Raising a lower bound with T1 and T2 operators, a few at a time: 6 electrons in 5 orbitals of thioformamide with its H4–N–C–S dihedral at 30°

Thioformamide (CH₃NS, SMILES NC=S), turned about its N–C bond so that the dihedral H4–N–C–S is 30° (from 0°). Bond lengths in Å: N–C 1.34; C–S 1.63. We keep 6 electrons in 5 localized RHF/def2-SVP orbitals, and freeze the other 26. Filled in the mean field: 1 = σ(N–C), 2 = π(C–S), 3 = p(S). Empty: 4 = π*(N–C–S), 5 = σ*(N–C).

Let a_p and b_p remove an up and a down electron from orbital p, and E_pq = a_p†a_q + b_p†b_q. Then H = Σ h_pq E_pq + ½ Σ (pq|rs) (E_pq E_rs − δ_qr E_ps) is defined by these rounded integrals, with h_pq = h_qp and (pq|rs) = (qp|rs) = (rs|pq). Any others are set to zero. That can drop small repulsion integrals, apart from their mean field, which we add to h. With that and the rounding, this H is only a model of the active space. Energies are in millihartree.
h11 = −2900, h22 = −2128, h33 = −2021, h44 = −1980, h55 = −1656, h12 = −5, h13 = −45, h15 = 86, h23 = 1, h24 = 76, h25 = 5, h34 = −4, h35 = 35, h45 = 4
(11|11) = 815, (11|22) = 300, (11|33) = 243, (11|44) = 455, (11|55) = 714, (22|22) = 413, (22|33) = 379, (22|44) = 372, (22|55) = 316, (33|33) = 462, (33|44) = 310, (33|55) = 257, (44|44) = 463, (44|55) = 472, (55|55) = 691
(12|12) = 6, (13|13) = 3, (14|14) = 19, (15|15) = 163, (23|23) = 20, (24|24) = 94, (25|25) = 8, (34|34) = 7, (35|35) = 9, (45|45) = 33
(11|13) = −18, (11|15) = 50, (11|24) = −109, (11|25) = −2, (11|34) = 2, (11|35) = −43, (22|13) = 7, (22|15) = −45, (22|24) = 23, (22|35) = 6, (33|13) = 7, (33|15) = −26, (33|24) = 60, (33|35) = 24, (44|13) = 3, (44|15) = −57, (44|24) = −74, (44|35) = −15, (55|13) = −12, (55|15) = 20, (55|24) = −113, (55|25) = −2, (55|34) = 2, (55|35) = −40
(12|14) = −9, (12|25) = −6, (12|45) = 12, (13|15) = −15, (14|25) = 9, (14|45) = −16, (15|24) = 27, (15|35) = −6, (23|34) = 11, (23|45) = 4, (24|35) = 21, (25|34) = 2, (25|45) = −14

E₀ is the lowest energy of this finite-basis H for N↑ = 3 up and N↓ = 3 down electrons. Write u_p = a_p†a_p and d_p = b_p†b_p for the occupations. ⟨H⟩ is linear in the moments, the expectation values of normal-ordered products, which make up the reduced density matrices (RDMs). As H is real, we can take the state to be real, so that a product and its adjoint have the same moment. We also average every state over exchanging up and down, so that ⟨d1⟩ = ⟨u1⟩ and so on. Minimizing ⟨H⟩ over all values of the moments that meet a chosen set of necessary conditions is a semidefinite program, and gives a lower bound (the variational 2-RDM method, or bootstrap).

The N-representability conditions that we impose are:
- Sum rules: ⟨(N↑ − 3)X⟩ = ⟨(N↓ − 3)X⟩ = 0, where X is 1, a_p†a_q or b_p†b_q.
- The square O†O has ⟨O†O⟩ ≥ 0 for every real combination O of the operators in a chosen basis, so that their moment matrix ⟨A†B⟩ is positive semidefinite. It has a block for each way of changing N↑ and N↓, up to exchanging them: a†a (with b†b and 1), a†b, aa, ba, a†a†, a†b†, a and a†. Complete blocks give the P (pair), Q (hole pair) and G (particle–hole) conditions.

For a cubic operator O, the three-body terms cancel in the anticommutator {O†, O} = O†O + OO†, which we take as its square. So ⟨{O†, O}⟩ ≥ 0 is one more condition on the same moments (Erdahl). Cubic operators in the basis get blocks of their own, with entries ⟨{A†, B}⟩. The blocks are a†aa (with b†ba) and b†aa, which if complete give the T2 condition, and aaa and baa, which give T1. As in the T2′ condition, block a†aa can also take linear operators L′ and L″, through ⟨(O + L′)†(O + L′) + (O + L″)(O + L″)†⟩ ≥ 0.

This H is small enough to diagonalize, so we do that first. To make a trial state, we take the main kets of the exact lowest state, and optimize and round their amplitudes. This trial state, which we don't normalize, gives an upper bound. In its kets, pq creates the singlet pair a_p†b_q† + a_q†b_p†, and pp creates a_p†b_p†.
ψ = 1000|11 22 33⟩ − 141|11 33 44⟩ − 66|22 33 55⟩ − 34|11 24 33⟩ − 14|11 24 35⟩ + 10|33 44 55⟩ + 9|12 33 45⟩ − 8|22 33 44⟩ − 7|11 22 44⟩ − 6|11 35 44⟩ − 6|15 24 33⟩ − 5|13 22 55⟩ − 4|11 22 55⟩ − 2|11 22 35⟩ − 2|11 33 55⟩ + 2|24 33 55⟩ − |11 24 55⟩
Its energy is U ≈ −8804.436, and its correlation energy, counted from its first ket, is 26. The orbitals hold 1.99, 1.96, 2.00, 0.04 and 0.01 electrons. By the gap we mean U minus the lower bound, and by a gain or loss a rise or fall of the lower bound. We also use E₀ to judge our progress and decide when to stop.

We start with every linear and quadratic operator in the basis. The bound is then −8805.408.

At each step we look for single operators or small groups that would rule out the current minimizer, and shortlist them, mainly by cheap estimates that use ψ. We try each candidate by solving again, and keep the one that raises the bound most per operator. Those that we show or work through are picked afterwards: the winner, and a sample that favours large gains and violations. Choices are made before rounding, and ties or very near ties are broken arbitrarily. Gains, losses and computed bounds follow from the rounded gaps, so a very small gain or loss shows as zero. Moments, matrix entries, weights and other diagnostics are each rounded from unrounded values, so they can disagree in the last digits, or show as zero when small. Numbers are computed in floating point unless they are called proved. Proved bounds are rounded outwards, and the windows between them come from the printed numbers, as do percentages. By the minimizer we mean the optimal moments, taken near their analytic centre if they aren't unique.

The dual solution is a certificate: it writes ⟨H⟩ as the bound plus nonnegative terms, such as weighted squares. A term's slack is its value in ψ, so the slacks add up to the gap and show where the bound, or ψ, falls short. In a tight certificate, an operator's square can therefore have a large weight only if the operator nearly annihilates ψ. A certificate's split into squares isn't unique, so squares that we quote in different places can come from different splits. If a square averages to −v at the minimizer, forcing it up to zero should raise the bound by about kv²/2, where k is its stiffness. A new operator often gains more than that, since it allows other squares too. One extra solve gives the stiffness of every square: 1/k = gᵀ(∇²Φ)⁻¹g, where g is the gradient of that average with respect to the independent moments, and Φ = −μ Σ log det is the interior-point solver's barrier, summed over the blocks and scalar inequalities, at the central path's point with μ = gap/200.

Step 1. The gap is 0.972. We try 13 candidates, and show 9.
Terms with most slack, taking at most one from each block: the square of a1†a2 + b1†b2 − 0.93 a4†a5 − 0.93 b4†b5 + … with weight 25 has 0.36; the square of a2†a4† + … with weight 1224 has 0.10.
(a) The minimizer has ⟨a1†b4†b5a2⟩ = −0.0039 (−0.0018 in ψ; coefficient 48 in ⟨H⟩, counting every term with this moment) and ⟨a1†b1†b2a2⟩ = 0.0024 (0.0012 in ψ; coefficient 12 in ⟨H⟩). For A = b2†a5a1, B = b2†a4a2 and C = b1†a5a2,
⟨{A†, A}⟩ = ⟨u2⟩ + ⟨u1u5⟩ − ⟨u1d2⟩ − ⟨u2d5⟩ = −0.0001
⟨{A†, B}⟩ = ⟨a1†a5†a4a2⟩ = 0.00000, ⟨{B†, B}⟩ = ⟨u2⟩ + ⟨u2u4⟩ − ⟨u2d2⟩ − ⟨u2d4⟩ = 0.0005
⟨{A†, C}⟩ = −⟨a1†b1†b2a2⟩ = −0.0024, ⟨{B†, C}⟩ = −⟨a1†b4†b5a2⟩ = 0.0039, ⟨{C†, C}⟩ = ⟨u1⟩ − ⟨u1d2⟩ − ⟨u1d5⟩ + ⟨u2u5⟩ = 0.024
So O = A − 0.8B + 0.2C has ⟨{O†, O}⟩ = −0.0010, against 0.00046 in ψ.
Adding b1†a5a2, b2†a5a1 and b2†a4a2 would give the enlarged matrix the lowest eigenvalue −0.00062, whose eigenvector's square has stiffness 1600000, which suggests a gain of 0.31. They gain 0.333, and separately they gain 0.000, 0.005 and 0.000.
(b) The minimizer has ⟨u1d5⟩ = 0.00044 (0.00072 in ψ). For A = b5a5a1,
⟨{A†, A}⟩ = 1 − ⟨u1⟩ − 2⟨u5⟩ + ⟨u1u5⟩ + ⟨u1d5⟩ + ⟨u5d5⟩ = −0.00016
So O = A has ⟨{O†, O}⟩ = −0.00016, against 0.00011 in ψ.
Adding b5a5a1 would give eigenvalue −0.00016 and stiffness 1500000, so we expect 0.019. It gains 0.021.
Gains from other candidates: b1†a2a1 → 0.010; b1†a5a1, b1†a4a2 and b2†a4a1 → 0.327; b1†a5a1 and b2†a4a1 → 0.182; b2†a5a1 → 0.005; b4†a4a2 and b5†a4a1 → 0.062; b5†a4a2 → 0.000; b2a4a2 → 0.000.
We keep b1†a5a2, b2†a5a1 and b2†a4a2.

Step 2. The gap is 0.639. We try 30 candidates, and show 10.
Slack in each block or other part of the certificate, leaving out any that rounds to zero: a†a 0.16, a†b 0.06, ba 0.04, a†a† 0.08, a†b† 0.14, b†aa 0.16.
(a) For A = b5a5a1,
⟨{A†, A}⟩ = 1 − ⟨u1⟩ − 2⟨u5⟩ + ⟨u1u5⟩ + ⟨u1d5⟩ + ⟨u5d5⟩ = −0.00011
So O = A has ⟨{O†, O}⟩ = −0.00011, against 0.00011 in ψ.
Adding b5a5a1 would give eigenvalue −0.00011 and stiffness 2100000, so we expect 0.013. It gains 0.012.
(b) The minimizer has ⟨a2†b3†b5a4⟩ = −0.018 (−0.013 in ψ; coefficient 84 in ⟨H⟩). For A = b2†a5a1 and B = b4†a3a1,
⟨{A†, A}⟩ = ⟨u2⟩ + ⟨u1u5⟩ − ⟨u1d2⟩ − ⟨u2d5⟩ = 0.00016
⟨{A†, B}⟩ = −⟨a2†b3†b5a4⟩ = 0.0183, ⟨{B†, B}⟩ = ⟨u4⟩ + ⟨u1u3⟩ − ⟨u1d4⟩ − ⟨u3d4⟩ = 0.97
So O = A − 0.02B has ⟨{O†, O}⟩ = −0.00018, against 0.00015 in ψ.
Adding b4†a3a1 would give eigenvalue −0.00026 and stiffness 2500000, so we expect 0.085. It gains 0.146.
(c) The minimizer has ⟨a1†b4†b5a2⟩ = −0.0032 (−0.0018 in ψ; coefficient 48 in ⟨H⟩). For A = b1†a5a1 and B = b2†a4a1,
⟨{A†, A}⟩ = ⟨u1⟩ + ⟨u1u5⟩ − ⟨u1d1⟩ − ⟨u1d5⟩ = 0.00018
⟨{A†, B}⟩ = −⟨a1†b4†b5a2⟩ = 0.0032, ⟨{B†, B}⟩ = ⟨u2⟩ + ⟨u1u4⟩ − ⟨u1d2⟩ − ⟨u2d4⟩ = 0.022
So O = A − 0.1B has ⟨{O†, O}⟩ = −0.00024, against 0.000056 in ψ.
Adding b1†a5a1 and b2†a4a1 would give eigenvalue −0.00028 and stiffness 1200000, so we expect 0.047. They gain 0.038, and separately they gain 0.001 and 0.001.
Gains from other candidates: a5†a4a2 and b1†b2a2 → 0.031; a5†a4a2, b1†b2a2 and b5†b4a2 → 0.064; b1†a2a1 → 0.010; b3†a4a1 → 0.025; b4†a4a2 → 0.008; b5†a3a2 → 0.022; b5†a4a2 → 0.002.
We keep b4†a3a1, which takes two electrons from σ(N–C) and p(S) and puts one into π*(N–C–S). To see why b2†a5a1 and b4†a3a1 go together, note that b2†a5a1|11 24 35⟩ = −b4†a3a1|11 22 33⟩. These kets have amplitudes −14 and 1000 in ψ, so they cancel in b2†a5a1 − 0.014 b4†a3a1. Its square averages to 0.00011 in ψ, against 0.00029 for b2†a5a1 alone. The new certificate has b4†a3a1 in the square of b2†a5a1 − 0.93 b2†a4a2 + 0.16 b1†a5a2 − 0.014 b4†a3a1, with weight 564, and its cross terms with b4†a3a1 supply 16 of the coefficient 84 of ⟨a2†b3†b5a4⟩ in ⟨H⟩.

Step 3. The gap is 0.493. We try 30 candidates, and show 10.
Terms with most slack: the square of b2†a5a1 − 0.93 b2†a4a2 + 0.16 b1†a5a2 + … with weight 564 has 0.07; the square of u5 + d5 + 0.99 a1†a5 − 1.54 + … with weight 61 has 0.05; the square of a5†b5 + 0.9 a1†b1 + 0.86 a2†b4 − 0.56 a4†b4 + … with weight 32 has 0.039.
(a) The minimizer has ⟨u4u5⟩ = 0.0018 (0.0004 in ψ) and ⟨a4†b5†b4a5⟩ = −0.0003 (0.0003 in ψ; coefficient 66 in ⟨H⟩). For A = b4†b5a1, B = a4†a5a1 and C = b2†b1a1,
⟨{A†, A}⟩ = ⟨u4⟩ − ⟨u1d4⟩ + ⟨u1d5⟩ − ⟨u4u5⟩ = 0.0004
⟨{A†, B}⟩ = ⟨a4†b5†b4a5⟩ = −0.0003, ⟨{B†, B}⟩ = ⟨u4⟩ − ⟨u1u4⟩ + ⟨u1u5⟩ − ⟨u4u5⟩ = 0.0004
⟨{A†, C}⟩ = ⟨a1†a4†a5a2⟩ = −0.0036, ⟨{B†, C}⟩ = ⟨a1†b4†b5a2⟩ = −0.0033, ⟨{C†, C}⟩ = ⟨u2⟩ − ⟨u1u2⟩ + ⟨u1d1⟩ − ⟨u1d2⟩ = 0.024
So O = A + 0.9B + 0.3C has ⟨{O†, O}⟩ = −0.0016, against 0.0011 in ψ.
Adding a4†a5a1, b2†b1a1 and b4†b5a1 would give eigenvalue −0.00091 and stiffness 240000, so we expect 0.10. They gain 0.052, though none of them helps alone.
(b) The minimizer has ⟨d2a3†a5⟩ = −0.0029 (−0.0015 in ψ; coefficient 24 in ⟨H⟩). For A = b2†a5a1, B = b2†a3a1, C = b1†a5a2 and D = b4†a3a1,
⟨{A†, A}⟩ = ⟨u2⟩ + ⟨u1u5⟩ − ⟨u1d2⟩ − ⟨u2d5⟩ = 0.000260
⟨{A†, B}⟩ = ⟨u1a3†a5⟩ − ⟨d2a3†a5⟩ = 0.00174, ⟨{B†, B}⟩ = ⟨u2⟩ + ⟨u1u3⟩ − ⟨u1d2⟩ − ⟨u2d3⟩ = 0.0204
⟨{A†, C}⟩ = −⟨a1†b1†b2a2⟩ = −0.00078, ⟨{B†, C}⟩ = 0, ⟨{C†, C}⟩ = ⟨u1⟩ − ⟨u1d2⟩ − ⟨u1d5⟩ + ⟨u2u5⟩ = 0.024
⟨{A†, D}⟩ = −⟨a2†b3†b5a4⟩ = 0.0141, ⟨{B†, D}⟩ = ⟨a2†a4⟩ − ⟨d1a2†a4⟩ − ⟨d3a2†a4⟩ = 0.029, ⟨{C†, D}⟩ = 0, ⟨{D†, D}⟩ = ⟨u4⟩ + ⟨u1u3⟩ − ⟨u1d4⟩ − ⟨u3d4⟩ = 0.97
So O = A − 0.07B + 0.03C − 0.01D has ⟨{O†, O}⟩ = −0.000053, against 0.000030 in ψ.
Adding b2†a3a1 would give eigenvalue −0.000066 and stiffness 4200000, so we expect 0.009. It gains 0.027.
Gains from other candidates: b1†a2a1 and b5†a5a2 → 0.035; b1†a4a1 → 0.007; b1†a4a3 → 0.005; b1†a5a4 → 0.017; b3†a5a2 → 0.014; b4†a5a1 → 0.005; b5†a2a1 → 0.005; b5a4a1, b4a5a1 and b5a5a2 → 0.031.
We keep b2†a3a1, which takes two electrons from σ(N–C) and p(S) and puts one into π(C–S). Since b2†a3a1 puts an electron into the nearly full π(C–S), and its adjoint puts an electron into the nearly full p(S), both nearly annihilate ψ, and its square averages to only 0.021 there. The new certificate has b2†a3a1 in the square of b2†a5a1 − 0.93 b2†a4a2 + 0.16 b1†a5a2 − 0.04 b2†a3a1 + …, with weight 573, and its cross terms with b2†a3a1 supply −42 of the coefficient −112 of ⟨u1a3†a5⟩ in ⟨H⟩.

Step 4. The gap is 0.466. We try 30 candidates.
The off-diagonal moments that lower the minimizer's energy most, relative to ψ, are ⟨a1†b2†b4a5⟩ = −0.0179 (−0.0147 in ψ; coefficient 108 in ⟨H⟩), ⟨a1†b2†b5a4⟩ = −0.017 (−0.009 in ψ; coefficient 36 in ⟨H⟩), ⟨a2†a4⟩ = −0.0290 (−0.0283 in ψ; coefficient 304 in ⟨H⟩) and ⟨d3a2†a4⟩ = −0.0293 (−0.0284 in ψ; coefficient 240 in ⟨H⟩).
As a check, we then solve for each operator not yet in block b†aa, with these gains: b1†a2a1 → 0.006; b1†a3a1 → 0.000; b1†a4a1 → 0.010; b1†a5a1 → 0.001; b1†a3a2 → 0.004; b1†a4a2 → 0.000; b1†a4a3 → 0.004; b1†a5a3 → 0.000; b1†a5a4 → 0.017; b2†a2a1 → 0.000; b2†a4a1 → 0.001; b2†a3a2 → 0.000; b2†a5a2 → 0.000; b2†a4a3 → 0.000; b2†a5a3 → 0.001; b2†a5a4 → 0.001; b3†a2a1 → 0.002; b3†a3a1 → 0.000; b3†a4a1 → 0.011; b3†a5a1 → 0.000; b3†a3a2 → 0.002; b3†a4a2 → 0.000; b3†a5a2 → 0.012; b3†a4a3 → 0.003; b3†a5a3 → 0.000; b3†a5a4 → 0.000; b4†a2a1 → 0.001; b4†a4a1 → 0.000; b4†a5a1 → 0.046; b4†a3a2 → 0.000; b4†a4a2 → 0.002; b4†a5a2 → 0.000; b4†a4a3 → 0.000; b4†a5a3 → 0.004; b4†a5a4 → 0.001; b5†a2a1 → 0.007; b5†a3a1 → 0.000; b5†a4a1 → 0.002; b5†a5a1 → 0.000; b5†a3a2 → 0.016; b5†a4a2 → 0.000; b5†a5a2 → 0.010; b5†a4a3 → 0.000; b5†a5a3 → 0.000; b5†a5a4 → 0.005.
The best of these is also the best of our candidates. We keep b4†a5a1, which takes two electrons from σ(N–C) and σ*(N–C) and puts one into π*(N–C–S). Since b4†a5a1 takes an electron from the nearly empty σ*(N–C), and its adjoint puts an electron into the nearly full σ(N–C), both nearly annihilate ψ, and its square averages to only 0.0003 there. The new certificate has b4†a5a1 in the square of b2†a4a2 + 0.92 b4†a5a1 − 0.13 b1†a5a2 + 0.12 b2†a5a1 + …, with weight 233, and its cross terms with b4†a5a1 supply 51 of the coefficient 304 of ⟨a2†a4⟩ in ⟨H⟩.

Step 5. The gap is 0.420. We try 31 candidates, and show 8.
(a) The minimizer has ⟨u1u4⟩ = 0.0207 (0.0212 in ψ). For A = b1†a4a1 and B = b1†a5a2,
⟨{A†, A}⟩ = ⟨u1⟩ + ⟨u1u4⟩ − ⟨u1d1⟩ − ⟨u1d4⟩ = 0.00022
⟨{A†, B}⟩ = ⟨a1†a4†a5a2⟩ = −0.0035, ⟨{B†, B}⟩ = ⟨u1⟩ − ⟨u1d2⟩ − ⟨u1d5⟩ + ⟨u2u5⟩ = 0.024
So O = A + 0.1B has ⟨{O†, O}⟩ = −0.00024, against 0.00012 in ψ.
Adding b1†a4a1 would give eigenvalue −0.00049 and stiffness 160000, so we expect 0.019. It gains 0.014.
(b) The minimizer has ⟨u4⟩ = 0.0223 (0.0215 in ψ) and ⟨a4†b5†b4a5⟩ = −0.0003 (0.0003 in ψ; coefficient 66 in ⟨H⟩). For A = b5a4a1, B = b4a5a1 and C = b5a5a2,
⟨{A†, A}⟩ = 1 − ⟨u1⟩ − ⟨u4⟩ − ⟨u5⟩ + ⟨u1u4⟩ + ⟨u1d5⟩ + ⟨u4d5⟩ = 0.0005
⟨{A†, B}⟩ = ⟨a4†b5†b4a5⟩ = −0.00025, ⟨{B†, B}⟩ = 1 − ⟨u1⟩ − ⟨u4⟩ − ⟨u5⟩ + ⟨u1u5⟩ + ⟨u1d4⟩ + ⟨u4d5⟩ = 0.0004
⟨{A†, C}⟩ = ⟨a1†a4†a5a2⟩ = −0.0035, ⟨{B†, C}⟩ = ⟨a1†b4†b5a2⟩ = −0.0031, ⟨{C†, C}⟩ = 1 − ⟨u2⟩ − 2⟨u5⟩ + ⟨u2u5⟩ + ⟨u2d5⟩ + ⟨u5d5⟩ = 0.024
So O = A + B + 0.3C has ⟨{O†, O}⟩ = −0.0014, against 0.00094 in ψ.
Adding b5a4a1, b4a5a1 and b5a5a2 would give eigenvalue −0.00071 and stiffness 210000, so we expect 0.053. They gain 0.036, though none of them helps alone.
(c) The minimizer has ⟨u4d5⟩ = 0.0019 (0.0006 in ψ). For A = b4†a5a1, B = b2†a3a1 and C = b1†a5a4,
⟨{A†, A}⟩ = ⟨u4⟩ + ⟨u1u5⟩ − ⟨u1d4⟩ − ⟨u4d5⟩ = 0.00022
⟨{A†, B}⟩ = −⟨a2†b5†b3a4⟩ = −0.00211, ⟨{B†, B}⟩ = ⟨u2⟩ + ⟨u1u3⟩ − ⟨u1d2⟩ − ⟨u2d3⟩ = 0.020
⟨{A†, C}⟩ = −⟨a1†b1†b4a4⟩ = 0.0098, ⟨{B†, C}⟩ = 0, ⟨{C†, C}⟩ = ⟨u1⟩ − ⟨u1d4⟩ − ⟨u1d5⟩ + ⟨u4u5⟩ = 0.98
So O = A + 0.1B − 0.01C has ⟨{O†, O}⟩ = −0.00010, against 0.000047 in ψ.
Adding b1†a5a4 would give eigenvalue −0.00012 and stiffness 4900000, so we expect 0.035. It gains 0.044.
Gains from other candidates: b3†a4a3 → 0.003; b4†a4a2, b5†a4a1 and b5†a5a2 → 0.083; b4†a5a3 → 0.005; b5†a2a1 → 0.027; b1a4a2 and b2a5a2 → 0.005.
We keep b1†a5a4, which takes two electrons from π*(N–C–S) and σ*(N–C) and puts one into σ(N–C).

Step 6. The gap is 0.376. We try 31 candidates, and show 13.
(a) The minimizer has ⟨u4d4⟩ = 0.0206 (0.0196 in ψ) and ⟨a4†b5†b4a5⟩ = −0.0001 (0.0003 in ψ; coefficient 66 in ⟨H⟩). For A = b4†a4a2, B = b5†a5a2, C = b5†a4a1 and D = b5†a4a3,
⟨{A†, A}⟩ = ⟨u4⟩ + ⟨u2u4⟩ − ⟨u2d4⟩ − ⟨u4d4⟩ = 0.00019
⟨{A†, B}⟩ = −⟨a4†b5†b4a5⟩ = 0.00014, ⟨{B†, B}⟩ = ⟨u5⟩ + ⟨u2u5⟩ − ⟨u2d5⟩ − ⟨u5d5⟩ = 0.0007
⟨{A†, C}⟩ = −⟨a1†b4†b5a2⟩ = 0.0030, ⟨{B†, C}⟩ = ⟨a1†a4†a5a2⟩ = −0.0035, ⟨{C†, C}⟩ = ⟨u5⟩ + ⟨u1u4⟩ − ⟨u1d5⟩ − ⟨u4d5⟩ = 0.024
⟨{A†, D}⟩ = −⟨a2†b5†b4a3⟩ = 0.0009, ⟨{B†, D}⟩ = ⟨a2†a5†a4a3⟩ = −0.0020, ⟨{C†, D}⟩ = ⟨u4a1†a3⟩ − ⟨d5a1†a3⟩ = 0.000, ⟨{D†, D}⟩ = ⟨u5⟩ + ⟨u3u4⟩ − ⟨u3d5⟩ − ⟨u4d5⟩ = 0.020
So O = A − 0.8B − 0.2C − 0.1D has ⟨{O†, O}⟩ = −0.0012, against 0.00034 in ψ.
Adding b4†a4a2, b5†a4a1, b5†a5a2 and b5†a4a3 would give eigenvalue −0.0010 and stiffness 250000, so we expect 0.13. They gain 0.121.
(b) The minimizer has ⟨u1u4⟩ = 0.0208 (0.0212 in ψ) and ⟨a1†a4†a5a2⟩ = −0.0035 (−0.0030 in ψ; coefficient −60 in ⟨H⟩). For A = b1†a4a1 and B = b1†a5a2,
⟨{A†, A}⟩ = ⟨u1⟩ + ⟨u1u4⟩ − ⟨u1d1⟩ − ⟨u1d4⟩ = 0.00031
⟨{A†, B}⟩ = ⟨a1†a4†a5a2⟩ = −0.0035, ⟨{B†, B}⟩ = ⟨u1⟩ − ⟨u1d2⟩ − ⟨u1d5⟩ + ⟨u2u5⟩ = 0.024
So O = A + 0.14B has ⟨{O†, O}⟩ = −0.00020, against 0.00012 in ψ.
Adding b1†a4a1 would give eigenvalue −0.00035 and stiffness 160000, so we expect 0.010. It gains 0.012.
Gains from other candidates: b1†a2a1 → 0.011; b1†a3a2 → 0.002; b3†a2a1 → 0.004; b3†a4a1 → 0.010; b3†a5a2 → 0.014; b4†a4a2, b5†a4a1 and b5†a5a2 → 0.086; b4†a5a3 → 0.004; b5†a2a1 → 0.023; b5†a4a1 → 0.006; b5†a5a4 → 0.024; b5a4a1, b4a5a1, b4a4a2 and b5a5a2 → 0.047.
We keep b4†a4a2, b5†a4a1, b5†a5a2 and b5†a4a3.

Step 7. The gap is 0.255. We try 31 candidates, and show 9.
Terms with most slack: the square of b4†a5a1 − 0.66 b2†a4a2 + 0.23 b2†a5a1 + 0.21 b4†a4a2 + … with weight 436 has 0.033; the square of a2†a4 + b2†b4 − 0.54 u5 + 1.2 + … with weight 149 has 0.028.
(a) The minimizer has ⟨a1†b4†b1a4⟩ = −0.0005 (−0.0001 in ψ; coefficient 38 in ⟨H⟩). For A = b1†b4a1, B = u1a4 and C = d1a4,
⟨{A†, A}⟩ = ⟨u1⟩ − ⟨u1u4⟩ − ⟨u1d1⟩ + ⟨u1d4⟩ = 0.00030
⟨{A†, B}⟩ = −⟨a1†b4†b1a4⟩ = 0.00048, ⟨{B†, B}⟩ = ⟨u1⟩ = 0.9952
⟨{A†, C}⟩ = ⟨a1†b4†b1a4⟩ = −0.00048, ⟨{B†, C}⟩ = ⟨u1d1⟩ = 0.99483, ⟨{C†, C}⟩ = ⟨u1⟩ = 0.9952
So O = A − 0.7B + 0.7C has ⟨{O†, O}⟩ = −0.00068, against 0.00031 in ψ.
Adding u1a4, b1†b4a1 and d1a4 would give eigenvalue −0.00035 and stiffness 200000, so we expect 0.012. They gain 0.007, though none of them helps alone.
(b) The minimizer has ⟨a1†b5†b4a4⟩ = 0.00029 (0.00000 in ψ; coefficient −64 in ⟨H⟩) and ⟨a1†b2†b1a4⟩ = 0.00026 (0.00000 in ψ; coefficient −36 in ⟨H⟩). For A = b1†a4a1, B = b4†a5a1, C = b4†a4a2 and D = b1†a5a2,
⟨{A†, A}⟩ = ⟨u1⟩ + ⟨u1u4⟩ − ⟨u1d1⟩ − ⟨u1d4⟩ = 0.00044
⟨{A†, B}⟩ = −⟨a1†b5†b4a4⟩ = −0.00029, ⟨{B†, B}⟩ = ⟨u4⟩ + ⟨u1u5⟩ − ⟨u1d4⟩ − ⟨u4d5⟩ = 0.0003
⟨{A†, C}⟩ = −⟨a1†b2†b1a4⟩ = −0.00026, ⟨{B†, C}⟩ = ⟨a1†a5†a4a2⟩ = −0.00011, ⟨{C†, C}⟩ = ⟨u4⟩ + ⟨u2u4⟩ − ⟨u2d4⟩ − ⟨u4d4⟩ = 0.0003
⟨{A†, D}⟩ = ⟨a1†a4†a5a2⟩ = −0.0032, ⟨{B†, D}⟩ = −⟨a1†b1†b4a2⟩ = 0.0002, ⟨{C†, D}⟩ = −⟨a1†b4†b5a4⟩ = −0.0005, ⟨{D†, D}⟩ = ⟨u1⟩ − ⟨u1d2⟩ − ⟨u1d5⟩ + ⟨u2u5⟩ = 0.025
So O = A + 0.6B + 0.6C + 0.1D has ⟨{O†, O}⟩ = −0.00051, against 0.00022 in ψ.
Adding b1†a4a1 would give eigenvalue −0.00039 and stiffness 290000, so we expect 0.022. It gains 0.026.
Gains from other candidates: b1†a2a1 → 0.018; b2†a5a3 → 0.002; b3†a5a1 → 0.001; b3†a5a2 → 0.006; b3†a5a4 → 0.016; b4†a5a3 → 0.015; b4a5a1, b4a5a3 and b1a5a4 → 0.011.
We keep b1†a4a1, which takes two electrons from σ(N–C) and π*(N–C–S) and puts one into σ(N–C).

Step 8. The gap is 0.229. We try 30 candidates, and show 9.
(a) The minimizer has ⟨u2d5⟩ = 0.00436 (0.00461 in ψ). For A = b5a2a1, B = b2a4a2 and C = b3a4a1,
⟨{A†, A}⟩ = 1 − ⟨u1⟩ − ⟨u2⟩ − ⟨u5⟩ + ⟨u1u2⟩ + ⟨u1d5⟩ + ⟨u2d5⟩ = 0.00007
⟨{A†, B}⟩ = −⟨a1†b5†b2a4⟩ = 0.00014, ⟨{B†, B}⟩ = 1 − 2⟨u2⟩ − ⟨u4⟩ + ⟨u2u4⟩ + ⟨u2d2⟩ + ⟨u2d4⟩ = 0.0003
⟨{A†, C}⟩ = ⟨a2†b5†b3a4⟩ = 0.0021, ⟨{B†, C}⟩ = ⟨a1†b3†b2a2⟩ = −0.0003, ⟨{C†, C}⟩ = 1 − ⟨u1⟩ − ⟨u3⟩ − ⟨u4⟩ + ⟨u1u4⟩ + ⟨u1d3⟩ + ⟨u3d4⟩ = 0.021
So O = A − 0.3B − 0.1C has ⟨{O†, O}⟩ = −0.00022, against 0.000086 in ψ.
Adding b5a2a1, b3a4a1 and b2a4a2 would give eigenvalue −0.00019 and stiffness 740000, so we expect 0.013. They gain 0.007, though none of them helps alone.
(b) The minimizer has ⟨u4d5⟩ = 0.0011 (0.0006 in ψ). For A = b4†a5a1, B = b2†a3a1, C = b4†a5a3 and D = b1†a5a4,
⟨{A†, A}⟩ = ⟨u4⟩ + ⟨u1u5⟩ − ⟨u1d4⟩ − ⟨u4d5⟩ = 0.000291
⟨{A†, B}⟩ = −⟨a2†b5†b3a4⟩ = −0.00205, ⟨{B†, B}⟩ = ⟨u2⟩ + ⟨u1u3⟩ − ⟨u1d2⟩ − ⟨u2d3⟩ = 0.0208
⟨{A†, C}⟩ = ⟨u5a1†a3⟩ − ⟨d4a1†a3⟩ = 0.00035, ⟨{B†, C}⟩ = ⟨a1†b4†b2a5⟩ = 0.0011, ⟨{C†, C}⟩ = ⟨u4⟩ + ⟨u3u5⟩ − ⟨u3d4⟩ − ⟨u4d5⟩ = 0.0038
⟨{A†, D}⟩ = −⟨a1†b1†b4a4⟩ = 0.0088, ⟨{B†, D}⟩ = 0, ⟨{C†, D}⟩ = −⟨a1†b3†b4a4⟩ = −0.002, ⟨{D†, D}⟩ = ⟨u1⟩ − ⟨u1d4⟩ − ⟨u1d5⟩ + ⟨u4u5⟩ = 0.97
So O = A + 0.1B − 0.1C − 0.01D has ⟨{O†, O}⟩ = −0.000048, against 0.000016 in ψ.
Adding b4†a5a3 would give eigenvalue −0.000062 and stiffness 5300000, so we expect 0.010. It gains 0.019.
Gains from other candidates: b1†a2a1 → 0.015; b3†a2a1 → 0.003; b3†a5a1 → 0.001; b3†a5a4 → 0.018; b5†a2a1 → 0.013; b5†a5a4 → 0.018; b5a2a1, b3a4a1 and b5a3a2 → 0.005.
We keep b4†a5a3, which takes two electrons from p(S) and σ*(N–C) and puts one into π*(N–C–S). The new certificate has b4†a5a3 in the square of b4†a5a1 + 0.49 b4†a4a2 − 0.3 b2†a4a2 − 0.08 b4†a5a3 + …, with weight 472.

Step 9. The gap is 0.210. We try 30 candidates, and show 11.
Slack by part: a†a 0.069, a†b 0.038, ba 0.002, a†a† 0.026, a†b† 0.040, b†aa 0.035.
(a) The minimizer has ⟨a1†a4†a5a2⟩ = −0.00318 (−0.00295 in ψ; coefficient −60 in ⟨H⟩). For A = b5†a5a2, B = b5†a4a1, C = b5†a4a3 and D = b3†a5a4,
⟨{A†, A}⟩ = ⟨u5⟩ + ⟨u2u5⟩ − ⟨u2d5⟩ − ⟨u5d5⟩ = 0.000760
⟨{A†, B}⟩ = ⟨a1†a4†a5a2⟩ = −0.00318, ⟨{B†, B}⟩ = ⟨u5⟩ + ⟨u1u4⟩ − ⟨u1d5⟩ − ⟨u4d5⟩ = 0.0247
⟨{A†, C}⟩ = ⟨a2†a5†a4a3⟩ = −0.00204, ⟨{B†, C}⟩ = ⟨u4a1†a3⟩ − ⟨d5a1†a3⟩ = −0.0003, ⟨{C†, C}⟩ = ⟨u5⟩ + ⟨u3u4⟩ − ⟨u3d5⟩ − ⟨u4d5⟩ = 0.0207
⟨{A†, D}⟩ = −⟨a2†b3†b5a4⟩ = 0.0138, ⟨{B†, D}⟩ = ⟨a1†b3†b5a5⟩ = 0.005, ⟨{C†, D}⟩ = ⟨a3†b3†b5a5⟩ = −0.008, ⟨{D†, D}⟩ = ⟨u3⟩ − ⟨u3d4⟩ − ⟨u3d5⟩ + ⟨u4u5⟩ = 0.97
So O = A + 0.13B + 0.1C − 0.014D has ⟨{O†, O}⟩ = −0.000050, against 0.00012 in ψ.
Adding b3†a5a4 would give eigenvalue −0.00019 and stiffness 750000, so we expect 0.014. It gains 0.020.
(b) The minimizer has ⟨u2d5⟩ = 0.00433 (0.00461 in ψ). For A = b5a2a1 and B = b3a4a1,
⟨{A†, A}⟩ = 1 − ⟨u1⟩ − ⟨u2⟩ − ⟨u5⟩ + ⟨u1u2⟩ + ⟨u1d5⟩ + ⟨u2d5⟩ = 0.00008
⟨{A†, B}⟩ = ⟨a2†b5†b3a4⟩ = 0.00204, ⟨{B†, B}⟩ = 1 − ⟨u1⟩ − ⟨u3⟩ − ⟨u4⟩ + ⟨u1u4⟩ + ⟨u1d3⟩ + ⟨u3d4⟩ = 0.021
So O = A − 0.1B has ⟨{O†, O}⟩ = −0.00012, against 0.00011 in ψ.
Adding b5a2a1 and b3a4a1 would give eigenvalue −0.00011 and stiffness 690000, so we expect 0.004. They gain 0.004, though neither helps alone.
Gains from other candidates: b1†a2a1 → 0.015; b1†a5a1 → 0.000; b2†a5a2 → 0.001; b2†a5a4 → 0.001; b3†a5a1 → 0.001; b3†a5a2 → 0.004; b3†a5a2, b5†a4a2 and b5†a5a4 → 0.023; b5†a5a1 → 0.001; b5a2a1, b2a5a1 and b2a4a2 → 0.001.
We keep b3†a5a4, which takes two electrons from π*(N–C–S) and σ*(N–C) and puts one into p(S).

Step 10. The gap is 0.190. We try 30 candidates, and show 10.
(a) The minimizer has ⟨u4d4⟩ = 0.0200 (0.0196 in ψ). For A = b1†a2a1 and B = b4†a4a2,
⟨{A†, A}⟩ = ⟨u1⟩ + ⟨u1u2⟩ − ⟨u1d1⟩ − ⟨u1d2⟩ = −0.00006
⟨{A†, B}⟩ = ⟨a1†b4†b1a4⟩ = −0.00029, ⟨{B†, B}⟩ = ⟨u4⟩ + ⟨u2u4⟩ − ⟨u2d4⟩ − ⟨u4d4⟩ = 0.0003
So O = A + 0.6B has ⟨{O†, O}⟩ = −0.00030, against 0.000025 in ψ.
Adding b1†a2a1 would give eigenvalue −0.00032 and stiffness 270000, so we expect 0.014. It gains 0.022.
(b) The minimizer has ⟨u2d5⟩ = 0.0042 (0.0046 in ψ). For A = b5a2a1 and B = b3a4a1,
⟨{A†, A}⟩ = 1 − ⟨u1⟩ − ⟨u2⟩ − ⟨u5⟩ + ⟨u1u2⟩ + ⟨u1d5⟩ + ⟨u2d5⟩ = 0.00006
⟨{A†, B}⟩ = ⟨a2†b5†b3a4⟩ = 0.00202, ⟨{B†, B}⟩ = 1 − ⟨u1⟩ − ⟨u3⟩ − ⟨u4⟩ + ⟨u1u4⟩ + ⟨u1d3⟩ + ⟨u3d4⟩ = 0.021
So O = A − 0.1B has ⟨{O†, O}⟩ = −0.00013, against 0.00011 in ψ.
Adding b5a2a1 and b3a4a1 would give eigenvalue −0.00013 and stiffness 1000000, so we expect 0.008. They gain 0.006, though neither helps alone.
Gains from other candidates: b2†a2a1 → 0.002; b2†a4a1 → 0.003; b3†a2a1 → 0.001; b3†a5a2 → 0.005; b5†a5a1 → 0.001; b5†a5a4 → 0.012; b5a2a1, b2a5a1 and b2a4a2 → 0.002; b4a5a1, b1a5a2 and b1a5a4 → 0.002.
We keep b1†a2a1, which takes two electrons from σ(N–C) and π(C–S) and puts one into σ(N–C).

Step 11. The gap is 0.168. We try 30 candidates, and show 9.
Terms with most slack: the square of a2†a4 + b2†b4 − 0.48 u5 + 1.13 + … with weight 156 has 0.027; the square of a2†a4† + 0.65 a1†a5† − 0.29 a2†a3† + 0.2 a3†a4† + … with weight 357 has 0.013; the square of b4†a5a1 + 0.5 b4†a4a2 − 0.44 b2†a4a2 − 0.31 b5†a5a2 + … with weight 398 has 0.013.
add | lowest eigenvector of the enlarged matrix | eigenvalue −v | eigenvector's square in ψ | k | kv²/2 | gain
b1†a3a2 | 0.9 b1†a2a1 − 0.3 b4†a4a2 + 0.2 b1†a4a1 + 0.1 b1†a3a2 + … | −0.000036 | 0.0000073 | 8600000 | 0.006 | 0.006
b1†a4a3 | 0.7 b2†a4a2 + 0.6 b4†a4a2 + 0.2 b1†a4a1 + 0.1 b1†a4a3 + … | −0.000010 | 0.000016 | 7300000 | <0.001 | 0.002
b3†a5a1 | 0.8 b4†a5a1 − 0.5 b3†a5a1 − 0.2 b2†a5a1 − 0.2 b5†a5a2 + … | −0.000069 | 0.000054 | 140000 | <0.001 | 0.001
b3†a4a2 | 0.8 b4†a4a2 + 0.5 b3†a4a2 − 0.3 b1†a4a1 − 0.2 b5†a5a2 + … | −0.000074 | 0.000061 | 130000 | <0.001 | 0.001
b3†a5a2 | 0.9 b5†a5a2 + 0.3 b2†a4a2 − 0.2 b2†a5a1 − 0.05 b3†a5a2 + … | −0.000051 | 0.000014 | 8600000 | 0.011 | 0.013
b5†a5a1 | 0.9 b2†a5a1 + 0.3 b4†a5a1 + 0.2 b1†a4a1 + 0.2 b5†a5a1 + … | −0.000018 | 0.000026 | 1300000 | <0.001 | 0.001
b5†a3a2 | 0.9 b2†a4a2 + 0.2 b5†a5a2 − 0.2 b4†a5a1 − 0.003 b5†a3a2 + … | −0.0000092 | 0.000022 | 34000000 | 0.001 | 0.004
b5†a5a3 | 0.9 b5†a5a2 + 0.3 b5†a5a3 − 0.2 b2†a5a1 + 0.1 b1†a4a1 + … | −0.000028 | 0.000069 | 400000 | <0.001 | 0.001
b1a3a1, b5a5a3 | b5a5a3 − 0.07 b1a3a1 | −0.000079 | 0.000078 | 140000 | <0.001 | 0.001
We keep b3†a5a2, which takes two electrons from π(C–S) and σ*(N–C) and puts one into p(S).

Step 12. The gap is 0.155. We try 29 candidates, and show 7.
Slack by part: a†a 0.059, a†b 0.015, ba 0.005, a†a† 0.021, a†b† 0.025, b†aa 0.030.
add | eigenvector | −v | in ψ | k | kv²/2 | gain
b1†a3a2 | 0.9 b1†a2a1 − 0.2 b4†a4a2 + 0.2 b1†a4a1 + 0.1 b1†a3a2 + … | −0.000039 | 0.0000047 | 16000000 | 0.012 | 0.013
b3†a2a1 | 0.6 b1†a2a1 + 0.5 b3†a2a1 + 0.5 b4†a4a2 − 0.3 b2†a4a2 + … | −0.000048 | 0.000029 | 350000 | <0.001 | 0.002
b3†a5a1 | 0.8 b4†a5a1 − 0.6 b3†a5a1 − 0.2 b2†a5a1 + 0.1 b1†a2a1 + … | −0.000070 | 0.000059 | 140000 | <0.001 | 0.000
b3†a4a2 | 0.8 b4†a4a2 + 0.5 b3†a4a2 − 0.3 b5†a5a2 − 0.2 b1†a4a1 + … | −0.000066 | 0.000053 | 130000 | <0.001 | 0.000
b5†a2a1 | 0.8 b2†a4a2 − 0.4 b1†a4a1 + 0.3 b2†a5a1 + 0.01 b5†a2a1 + … | −0.000038 | 0.000017 | 6000000 | 0.004 | 0.006
b5†a4a2 | 0.9 b2†a4a2 − 0.4 b5†a4a2 − 0.2 b4†a4a2 + 0.1 b1†a4a1 + … | −0.000027 | 0.000030 | 390000 | <0.001 | 0.000
b5†a5a4 | 0.8 b2†a4a2 + 0.4 b5†a5a4 + 0.3 b4†a5a1 − 0.2 b2†a5a1 + … | −0.000017 | 0.000033 | 440000 | <0.001 | 0.000
We keep b1†a3a2, which takes two electrons from π(C–S) and p(S) and puts one into σ(N–C).

In tables, O combines the new operators, and perhaps some already in the basis, so that its square has a negative average at the minimizer.

Steps 13 to 19, showing only what we keep:
step | gap | add | O | ⟨{O†, O}⟩ | in ψ | gain
13 | 0.142 | b5†a2a1 | (no short one found with round coefficients and a sizeable violation) | – | – | 0.008
14 | 0.134 | b4†a2a1 | (no short one found with round coefficients and a sizeable violation) | – | – | 0.008
15 | 0.126 | b2†a5a3 | (no short one found with round coefficients and a sizeable violation) | – | – | 0.004
16 | 0.122 | b5†a5a4 | b2†a4a2 + b5†a5a4 + 0.1 b3†a5a2 + 0.06 b5†a4a3 | −0.00014 | 0.00016 | 0.004
17 | 0.118 | b5†a3a2 | (no short one found with round coefficients and a sizeable violation) | – | – | 0.003
18 | 0.115 | b3†a4a1 | (no short one found with round coefficients and a sizeable violation) | – | – | 0.005
19 | 0.110 | b2†a5a4 | (no short one found with round coefficients and a sizeable violation) | – | – | 0.003

Step 20. The gap is 0.107. We try 36 candidates, and show 4.
Slack by part: a†a 0.036, a†b 0.005, ba 0.013, a†a† 0.013, a†b† 0.025, b†aa 0.015.
Gains from some candidates: b3†a4a2 and b4†a5a4 → 0.002; b4†a5a4 → 0.001; b5†a4a2 → 0.001; b4a4a1, b2a4a2 and b5a4a2 → 0.000.
A larger group can help where its members can't. So when progress is slow, we may also add many of a block's operators at once, and repeatedly drop those that the certificate needs least. Of the groups along the way that are small enough for one step (never over 14) and keep over 15% of the gain that the pruning starts with, we take the one that gains most per operator. Blocks that are hardly violated or lack fewer than four operators are left out. A dash means that the operators added gain too little to be worth pruning, or that pruning left no such group. In block a†aa the pruning starts from only 64 of the missing operators.
block | lowest eigenvalue if complete | missing operators | gain from all | group left by pruning | its gain | per operator
a†aa | −0.00064 | 185 | 0.085 | – | – | –
b†aa | −0.00025 | 26 | 0.045 | b1†a5a1, b1†a5a3, b2†a2a1, b2†a4a1, b2†a5a2, b2†a4a3, b3†a5a1, b3†a4a2, b4†a3a2, b4†a4a3, b5†a3a1, b5†a5a1, b5†a5a3 | 0.032 | 0.0025
baa | −0.00023 | 50 | 0.047 | b1a2a1, b2a2a1, b3a2a1, b5a2a1, b1a3a1, b3a3a1, b5a3a1, b4a4a1, b5a4a1, b1a5a1, b5a5a1, b5a5a2, b5a5a3, b2a5a4 | 0.021 | 0.0015
We keep b1†a5a1, b1†a5a3, b2†a2a1, b2†a4a1, b2†a5a2, b2†a4a3, b3†a5a1, b3†a4a2, b4†a3a2, b4†a4a3, b5†a3a1, b5†a5a1 and b5†a5a3.

With 37 operators added, the bound is −8804.511 and the gap is 0.075. We stop here, because little is left to gain in this way.

To judge what completing one block would gain, we can add up kv²/2 over the negative eigenvectors that it would have at the last minimizer:
block | lowest eigenvalue | Σ kv²/2 | gain
a†aa | −0.00015 | 0.060 | 0.053
b†aa | −0.000049 | 0.006 | 0.013
aaa | 0 | 0 | 0.000
baa | −0.000048 | 0.008 | 0.018
Completing every cubic block would leave a gap of 0.021.

To see which of the first 18 choices still matter, we take each out of the final basis in turn:
operators | gain when added | loss if removed now
b1†a5a2, b2†a5a1, b2†a4a2 | 0.333 | 0.034
b4†a3a1 | 0.146 | 0.014
b2†a3a1 | 0.027 | 0.002
b4†a5a1 | 0.046 | 0.016
b1†a5a4 | 0.044 | 0.015
b4†a4a2, b5†a4a1, b5†a5a2, b5†a4a3 | 0.121 | 0.074
b1†a4a1 | 0.026 | 0.003
b4†a5a3 | 0.019 | 0.001
b3†a5a4 | 0.020 | 0.017
b1†a2a1 | 0.022 | 0.006
b3†a5a2 | 0.013 | 0.012
b1†a3a2 | 0.013 | 0.002
b5†a2a1 | 0.008 | 0.004
b4†a2a1 | 0.008 | 0.003
b2†a5a3 | 0.004 | 0.002
b5†a5a4 | 0.004 | 0.015
b5†a3a2 | 0.003 | 0.015
b3†a4a1 | 0.005 | 0.002

Call an orbital full if it holds over 1.5 electrons in ψ, empty if under 0.5, and otherwise half-full. This is what the bound loses when a whole class of operators is taken out of the basis, leaving aside the constant and any linear operators:
takes electrons from | puts them into | operators | loss
full, full | full | 4 | 0.016
empty, full | full | 14 | 0.162
empty, empty | full | 3 | 0.041
full, full | empty | 6 | 0.044
empty, full | empty | 9 | 0.113
empty, empty | empty | 1 | 0.015

The sum-of-squares certificate for the conditions that we chose, rounded to rational numbers and verified in exact arithmetic, proves E₀ ≥ −8804.511. These are some of its main squares:
weight | operator | slack
150 | a2†a4 + 0.69 b2†b4 − 0.48 u1 + 1.13 + … | 0.016
806 | b2†a5a1 + 0.21 b4†a5a1 − 0.19 b5†a5a4 − 0.18 b1†a4a1 + … | 0.002
505 | b5†a5a4 + 0.48 b1†a4a1 + 0.25 b5†a5a2 + 0.21 b1†a2a1 + … | 0.003
313 | b5†a5a2 + 0.51 b4†a5a1 − 0.42 b4†a4a2 + 0.36 b1†a4a1 + … | 0.002
262 | b2†a4a3 + 0.63 b5†a5a3 + 0.53 b4†a4a3 − 0.41 b3†a4a2 + … | 0.008
164 | b3†a4a2 − 0.75 b1†a5a1 + 0.68 b3†a5a1 − 0.63 b1†a5a3 + … | 0.004

With the trial state, we have proved −8804.511 ≤ E₀ ≤ −8804.435, a window of 0.076, or 0.29% of ψ's correlation energy. Our earlier diagonalization gave E₀ ≈ −8804.456, so the lower bound is off by 0.055 and the upper by 0.021.